Anticommutation bounds for Ising bonds with mixed axes on a 10-site fragment of the face-centred cubic lattice

With Pauli matrices X, Y, Z on 10 sites, H is the sum of
−3XᵢXⱼ on i–j = 2–4, 2–8, 3–7
−3ZᵢZⱼ on i–j = 1–4, 1–5, 3–9, 4–5, 6–8, 6–10, 7–9, 8–10
−2YᵢYⱼ on i–j = 1–3, 3–5, 4–8, 6–7, 7–10
Bound its lowest eigenvalue E₀.

Bounds, including those on the stars' eigenvalues, are rounded outwards (lower ones down, upper ones up). Percentages come from the printed bounds.

The 16 terms alone give E₀ ≥ −11×3 − 5×2 = −43. If strings P anticommute in pairs, (Σ cP)² = Σ c². Split H into such groups, and add up their minima:
  −3X₂X₄ − 3Z₁Z₄ − 2Y₄Y₈ ≥ −√22
  −3X₂X₈ − 3Z₈Z₁₀ ≥ −√18
  −3X₃X₇ − 3Z₇Z₉ − 2Y₇Y₁₀ ≥ −√22
  −3Z₁Z₅ − 2Y₁Y₃ ≥ −√13
  −3Z₃Z₉ ≥ −3
  −3Z₄Z₅ − 2Y₃Y₅ ≥ −√13
  −3Z₆Z₈ − 2Y₆Y₇ ≥ −√13
  −3Z₆Z₁₀ ≥ −3
So E₀ ≥ −2×√22 − √18 − 3×√13 − 2×3 ≥ −30.441.

Halving some terms between two groups does better:
  −1.5X₂X₄ − 3Z₁Z₄ ≥ −√11.25
  −1.5X₂X₄ − 3Z₄Z₅ − Y₄Y₈ ≥ −3.5
  −1.5X₂X₈ − 3Z₆Z₈ − Y₄Y₈ ≥ −3.5
  −1.5X₂X₈ − 3Z₈Z₁₀ ≥ −√11.25
  −1.5X₃X₇ − 3Z₃Z₉ − 2Y₁Y₃ ≥ −√15.25
  −1.5X₃X₇ − 3Z₇Z₉ − 2Y₆Y₇ ≥ −√15.25
  −3Z₁Z₅ − 2Y₃Y₅ ≥ −√13
  −3Z₆Z₁₀ − 2Y₇Y₁₀ ≥ −√13
So E₀ ≥ −2×√11.25 − 2×3.5 − 2×√15.25 − 2×√13 ≥ −28.730.

Or split H into stars, each with half of each of one site's bonds. Their lowest eigenvalues are at least −3.163 for {1,5,6,10}, −3 for {2,9}, −2.916 for {3,7} and −3.501 for {4,8}, so E₀ ≥ −31.486.

From above, take a stabilizer state with Z₁Z₄ = Z₁Z₅ = Z₃Z₉ = Z₆Z₈ = Z₆Z₁₀ = Z₇Z₉ = +1. Then Z₄Z₅ = Z₁Z₄·Z₁Z₅ = +1 and Z₈Z₁₀ = Z₆Z₈·Z₆Z₁₀ = +1. The other 8 terms average 0, as each anticommutes with one of these (X₂X₄ with Z₁Z₄, X₂X₈ with Z₆Z₈, X₃X₇ with Z₃Z₉, Y₁Y₃ with Z₁Z₄, Y₃Y₅ with Z₁Z₅, Y₄Y₈ with Z₁Z₄, Y₆Y₇ with Z₆Z₈, Y₇Y₁₀ with Z₆Z₁₀). So E₀ ≤ −8×3 = −24.

Diagonalization certifies −27.59895 ≤ E₀ ≤ −27.59894. Relative to that upper bound, the groups are 4.1% off, the stars 14% and the stabilizer state 13%. A moment bound minimizes ⟨H⟩ requiring only ⟨O†O⟩ ≥ 0, for O in the span of 1 and:
  the 30 single Paulis (18 moments after symmetry): no gain over −43
  the 16 terms, knowing only which anticommute (Lovász): E₀ ≥ −28.561, 3.5% off
  the terms, with their true products (36 moments): E₀ ≥ −28.066, 1.7% off
  + all strings on a site or bond (139 moments, 0.1 s): E₀ ≥ −27.701, 0.37% off
  + products of touching terms (169 moments, 0.2 s): E₀ ≥ −27.6001, 0.0042% off
  + products of any two terms (356 moments, 0.7 s): E₀ ≥ −27.5990, <0.001% off

Uncertified means of each type of term:
term | Lovász | last relaxation | a ground state
XX | 0.446 | 0.468 | 0.468
ZZ | 0.842 | 0.853 | 0.853
YY | 0.433 | 0.292 | 0.292